A two-dimensional exciton on an ionized donor in a trap: a lower bound from the local energy, built term by term

Particles 1 and 2 move in the xy plane with masses 1 and 1 and charges −1 and 1, around a fixed particle 3 of charge 1. The distances of 1 and 2 from 3 are a and b, and from each other u. Throughout, ∇² stands for Σ∇ᵢ²/mᵢ and ∇f·∇g for Σ∇ᵢf·∇ᵢg/mᵢ, summed over the moving particles. Harmonic traps of frequencies 4 and 1 pull 1 and 2 towards 3. E is the ground-state energy. In units with ħ = 1, in which the Coulomb energy of unit charges at unit distance is 1,
  H = −∇²/2 + V, with V = −1/a + 1/b − 1/u + 8a² + b²/2.
A large variational calculation gives E ≈ 0.53220 (computed). The task is to prove a lower bound without a basis set.

The configurations are |a − b| ≤ u ≤ a + b. The cosines of the triangle's angles at 1, 2 and 3 are c₁ = (a² + u² − b²)/(2au), c₂ = (b² + u² − a²)/(2bu) and c = (a² + b² − u²)/(2ab). The lowest state is unique and has no nodes, so it is a function of a, b and u. With Δ = ∇²,
  |∇a|² = 1, |∇b|² = 1, |∇u|² = 2, ∇a·∇b = 0, ∇a·∇u = c₁, ∇b·∇u = c₂, Δa = 1/a, Δb = 1/b, Δu = 2/u.

The local energy of φ = exp(−S) is
  W = Hφ/φ = V + ΔS/2 − |∇S|²/2.
For any state ψ of this form, integration by parts gives ⟨ψ|H − W|ψ⟩ = ∫|∇ψ − ψ∇φ/φ|²/2 ≥ 0, so E ≥ inf W (Barta's inequality). Here S must be finite inside the region. It may have cusps, but no kink across a surface, which would add a delta function to W. W is concave in the coefficients of S, so optimizing them is a convex problem with one constraint for each configuration, and only a few constraints are active. Adding a multiple of f to S changes W at the rate Δf/2 − ∇S·∇f. It can raise the best bound by at most its coefficient times the sum of these rates, weighted by the active constraints' Lagrange multipliers. Limits are for ε → 0⁺. Where W diverges, the constraint is that its leading coefficient is not negative, and the rates are those of that coefficient. The rates use the printed coefficients. Multipliers and optimized values are only computed. The multipliers add up to 1, apart from those where W diverges, and negligible ones are left out. “Proved” means that W ≥ the bound, with its denominators cleared, was verified rigorously for all configurations by Bernstein subdivision. Proved bounds are rounded down, and the gaps and their percentages come from the bounds and E as printed.

Start with S = αa + βb + γu + δa² + ηb², for which
  W = (α − 2)/(2a) + (β + 2)/(2b) + (γ − 1)/u − γ² + 2δ + 2η + 8a² + b²/2 − (α + 2δa)²/2 − (β + 2ηb)²/2 − γc₁(α + 2δa) − γc₂(β + 2ηb).
With η = 0.4, δ = 0.6, γ = 1, β = −0.8 and α = 2, E ≥ −2.5 is proved, which leaves a gap of 3.0 to the computed E.
At the optimum, the active constraints are:
  (1) a = 0.263, b = 1.25, u = 1.513 (in line on opposite sides of 3): multiplier 0.8
  (2) a = 0.425, b = 0.376, u = 0.049 (in line on the same side of 3): multiplier 0.2
  (3) a = ε, b = 1 + ε, u = 1 (particle 1 at 3, in line on the same side of 3): εW → α/2 − 1, multiplier 3.2

Each new term comes from a scan of simple ones, with constants sized from the variational wave function. Every candidate in turn is added, with all the coefficients roughly optimized, and one is picked by how much of the gap it closes, with a penalty for a long Δf. The other candidates shown are sampled afterwards, favouring those that gain, but leaving out any that beat it or nearly tie. Pairs of the candidates shown are tried too, though some may be skipped. A pair is kept only if it looks clearly better than those tried that include the term picked and have no tiny coefficient. The search also tries dropping a term that it added earlier, or changing any constant in it. These tries are reported only when they are adopted.

Round 1. About 160 candidates are tried for a term ζf, including these:
  f = ln(3 + a² + u²), Δf = 4(9 + a² + b²)/(3 + a² + u²)².
  f = ab/(a + b), Δf = a/(b(a + b)) + b/(a(a + b)) − 3a/(a + b)² − 3b/(a + b)² + 4ab/(a + b)³.
  f = ln(1 + b²), Δf = 4/(1 + b²)².
  f = b²/(a + u), Δf = 4/(a + u) − b²/(a(a + u)²) − 2b²/(u(a + u)²) − 4bc₂/(a + u)² + 2b²(3 + 2c₁)/(a + u)³.
With all the coefficients optimized again:
  f | rates at (1), (2), (3) | weighted sum | best ζ | bound
  ln(3 + a² + u²) | −2.1, 0.75, 0 | −1.5 | −2.0 | −0.92
  ab/(a + b) | −1.5, −0.34, 0.5 | 0.33 | 0.32 | −2.25
  ln(1 + b²) | −0.87, 2.5, 0 | −0.20 | −0.59 | −2.29
  b²/(a + u) | 2.6, 8.4, −0.5 | 2.2 | 0.025 | −2.32
Keep ln(3 + a² + u²), so that S = αa + βb + γu + δa² + ηb² + ζ ln(3 + a² + u²).
With ζ = −2, η = 0.4, δ = 1.2, γ = 1.1, β = 0.4 and α = 2.1, E ≥ −0.99 is proved, which leaves a gap of 1.5.
At the optimum, the active constraints are:
  (1) a = 0.107, b = 0.523, u = 0.63 (in line on opposite sides of 3): multiplier 0.52
  (2) a = 0.59, b = 0.48, u = 0.11 (in line on the same side of 3): multiplier 0.3
  (3) a = 0.27, b = 0.65, u = 0.64 (76° apart as seen from 3): multiplier 0.15
  (4) a = 0.68, b = 4.3, u = 4.98 (in line on opposite sides of 3): multiplier 0.03

Round 2. About 160 candidates are tried for a term κf, including these:
  f = b²/(0.5 + a + u)², Δf = 4/(0.5 + a + u)² − 2b²/(a(0.5 + a + u)³) − 4b²/(u(0.5 + a + u)³) − 8bc₂/(0.5 + a + u)³ + 6b²(3 + 2c₁)/(0.5 + a + u)⁴.
  f = au/(a + b + u), Δf = (a⁴ + 2a³b − 2a³u + 2a²b² − 2ab²u − b⁴ + 2b²u² + bu³)/(abu(a + b + u)²).
  f = b²/(1 + b), Δf = 4/(1 + b) − 5b/(1 + b)² + 2b²/(1 + b)³.
  f = (b − u)²/(2 + b + u)², Δf = 2(b − u)/(b(2 + b + u)²) − 4(b − u)/(u(2 + b + u)²) + 2(3 − 2c₂)/(2 + b + u)² − 2(b − u)²/(b(2 + b + u)³) − 4(b − u)²/(u(2 + b + u)³) + 8(b − u)/(2 + b + u)³ + 6(3 + 2c₂)(b − u)²/(2 + b + u)⁴.
  f = ln(0.5 + (u − a)²), Δf = −2(u − a)/(a(0.5 + (u − a)²)) + 4(u − a)/(u(0.5 + (u − a)²)) + 2(3 − 2c₁)/(0.5 + (u − a)²) + 4(2c₁ − 3)(u − a)²/(0.5 + (u − a)²)².
Two more from the sample are left out, because their weighted sums of rates are unreliable.
With all the coefficients optimized again:
  f | rates at (1), (2), (3), (4) | weighted sum | best κ | bound
  b²/(0.5 + a + u)² | 1.2, 3.7, 0.74, 1.0 | 1.9 | 0.29 | −0.54
  au/(a + b + u) | 0.87, 2.1, −0.49, −1.7 | 0.96 | 0.83 | −0.25
  b²/(1 + b) | 0.16, 0.98, −0.083, −4.0 | 0.24 | 3.8 | −0.50
  (b − u)²/(2 + b + u)² | 0.048, 0.31, 0.11, −0.028 | 0.13 | 0.46 | −0.88
  ln(0.5 + (u − a)²) | −5.4, −10, 2.6, −2.2 | −5.5 | −0.068 | −0.65
Keep au/(a + b + u), so that S = αa + βb + γu + δa² + ηb² + ζ ln(3 + a² + u²) + κau/(a + b + u).
With κ = 0.8, ζ = −1, η = 0.42, δ = 1.27, γ = 0.71, β = 0.11 and α = 1.602, E ≥ −0.27 is proved, which leaves a gap of 0.80.
At the optimum, the active constraints are:
  (1) a = 0.25, b = 0.67, u = 0.71 (89° apart as seen from 3): multiplier 0.8
  (2) a = 0.637, b = 0.493, u = 0.144 (in line on the same side of 3): multiplier 0.13
  (3) a = 0.63, b = 2.8, u = 3.43 (in line on opposite sides of 3): multiplier 0.07
  (4) a = ε, b = 0.5 + ε, u = 0.5 (particle 1 at 3, in line on the same side of 3): εW → α/2 + κ/4 − 1, multiplier 1.4
  (5) a = ε, b = 2ε, u = ε (both at 3, in line on the same side of 3): εW → α/2 + β/4 + γ − 3κ/64 − 3/2, multiplier 0.65

Round 3. About 160 candidates are tried for a term νf, including these:
  f = ab/(1 + a + b + u), Δf = a/(b(1 + a + b + u)) + b/(a(1 + a + b + u)) − a(3 + 2c₂)/(1 + a + b + u)² − 2ab/(u(1 + a + b + u)²) − b(3 + 2c₁)/(1 + a + b + u)² + 4ab(2 + c₁ + c₂)/(1 + a + b + u)³.
  f = a²/(1 + a + b + u), Δf = 4/(1 + a + b + u) − a²/(b(1 + a + b + u)²) − 2a²/(u(1 + a + b + u)²) − a(5 + 4c₁)/(1 + a + b + u)² + 4a²(2 + c₁ + c₂)/(1 + a + b + u)³.
  f = b²/(0.5 + a + u)².
  f = ln(0.3 + u), Δf = 2/(u(0.3 + u)) − 2/(0.3 + u)².
  f = u/(0.5 + a + b), Δf = 2/(u(0.5 + a + b)) − 2(c₁ + c₂)/(0.5 + a + b)² − u/(a(0.5 + a + b)²) − u/(b(0.5 + a + b)²) + 4u/(0.5 + a + b)³.
  f = ln(1 + u), Δf = 2/(u(1 + u)) − 2/(1 + u)².
  f = (a − b)/(1 + u), Δf = 1/(a(1 + u)) − 1/(b(1 + u)) − 2(a − b)/(u(1 + u)²) + 2(c₂ − c₁)/(1 + u)² + 4(a − b)/(1 + u)³.
With all the coefficients optimized again:
  f | rates at (1), (2), (3), (4), (5) | weighted sum | best ν | bound
  ab/(1 + a + b + u) | −0.26, −0.39, −1.0, 0.13, 0 | −0.15 | no gain (meaning under about 1% of what is left to gain)
  a²/(1 + a + b + u) | 0.22, −1.7, −0.31, 0, 0 | −0.067 | −0.32 | −0.23
  b²/(0.5 + a + u)² | 0.96, 3.9, 1.0, −0.25, 0 | 1.0 | 0.17 | −0.12
  ln(0.3 + u) | −1.7, 0.71, −1.7, 0, 3.3 | 0.76 | 0.073 | −0.21
  u/(0.5 + a + b) | −0.38, 1.7, −0.37, −0.25, 2 | 0.84 | 0.28 | −0.11
  ln(1 + u) | −0.77, 1.5, −1.5, 0, 1 | 0.12 | 0.62 | −0.20
  (a − b)/(1 + u) | −0.23, −5.6, −0.84, 0.33, 0.25 | −0.35 | no gain
Keep u/(0.5 + a + b), so that S = αa + βb + γu + δa² + ηb² + ζ ln(3 + a² + u²) + κau/(a + b + u) + νu/(0.5 + a + b).
With ν = 0.3, κ = 1.36, ζ = −0.7, η = 0.46, δ = 1.34, γ = 0.32, β = 0.12 and α = 1.48, E ≥ −0.14 is proved, which leaves a gap of 0.67.
At the optimum, the active constraints are:
  (1) a = 0.311, b = 0.653, u = 0.712 (88° apart as seen from 3): multiplier 0.69
  (2) a = 0.044, b = 0.458, u = 0.502 (in line on opposite sides of 3): multiplier 0.09
  (3) a = 0.065, b = 0.18, u = 0.115 (in line on the same side of 3): multiplier 0.08
  (4) a = 0.71, b = 0.53, u = 0.18 (in line on the same side of 3): multiplier 0.07
  (5) a = 0.65, b = 2.9, u = 3.55 (in line on opposite sides of 3): multiplier 0.07
  (6) a = 30, b = 30 + ε, u = ε (particles 1 and 2 together): εW → γ + κ/2 + 2ν/121 − 1, multiplier 0.46

Round 4. About 160 candidates are tried for a term τf, including these:
  f = ln(1 + b), Δf = 1/(b(1 + b)) − 1/(1 + b)².
  f = ln(3 + b²), Δf = 12/(3 + b²)².
  f = ln(1 + a + b + u), Δf = 1/(a(1 + a + b + u)) + 1/(b(1 + a + b + u)) + 2/(u(1 + a + b + u)) − 2(2 + c₁ + c₂)/(1 + a + b + u)².
  f = ln(5 + a + b + u), Δf = 1/(a(5 + a + b + u)) + 1/(b(5 + a + b + u)) + 2/(u(5 + a + b + u)) − 2(2 + c₁ + c₂)/(5 + a + b + u)².
With all the coefficients optimized again:
  f | rates at (1), (2), (3), (4), (5), (6) | weighted sum | best τ | bound
  ln(1 + b) | −0.24, −0.032, 1.2, 0.74, −0.71, 0 | −0.070 | −2.3 | 0.01
  ln(3 + b²) | 0.18, 0.36, 0.54, 0.72, −1.4, 0 | 0.15 | 1.2 | 0.00
  ln(1 + a + b + u) | −1.24, 2.91, 11.6, −0.824, −1.56, 0.0164 | 0.17 | no gain
  ln(5 + a + b + u) | −0.387, 1.19, 3.14, −0.230, −1.03, 0.0154 | 0.010 | no gain
Keep ln(1 + b), so that S = αa + βb + γu + δa² + ηb² + ζ ln(3 + a² + u²) + κau/(a + b + u) + νu/(0.5 + a + b) + τ ln(1 + b).
With τ = −2, ν = 0.4, κ = 1.5, ζ = −0.7, η = 0.3, δ = 1.3, γ = 0.25, β = 1.48 and α = 1.5, E ≥ −0.04 is proved, which leaves a gap of 0.57.

So far, S = 1.5a + 1.48b + 0.25u + 1.3a² + 0.3b² − 0.7 ln(3 + a² + u²) + 1.5au/(a + b + u) + 0.4u/(0.5 + a + b) − 2 ln(1 + b)
gives E ≥ −0.04. The gap is 19% of the first one. Optimized, all the terms give 0.01, and leaving out one that was added earlier would give:
  without ln(3 + a² + u²): −0.47
  without au/(a + b + u): −0.51
  without u/(0.5 + a + b): −0.20

The search went further. Those steps are left out, as each gained little or was not proved, but they did lead to a better bound. The best one proved is E ≥ 0.06, which leaves a gap of 0.47, and comes from
  S = 1.29a + 2.14b + 0.2u + 1.35a² + 0.2b² − 0.57 ln(3 + a² + u²) + 1.6au/(a + b + u) + 0.4u/(0.5 + a + b) − 3 ln(1 + b) − 0.4/(1 + a + b).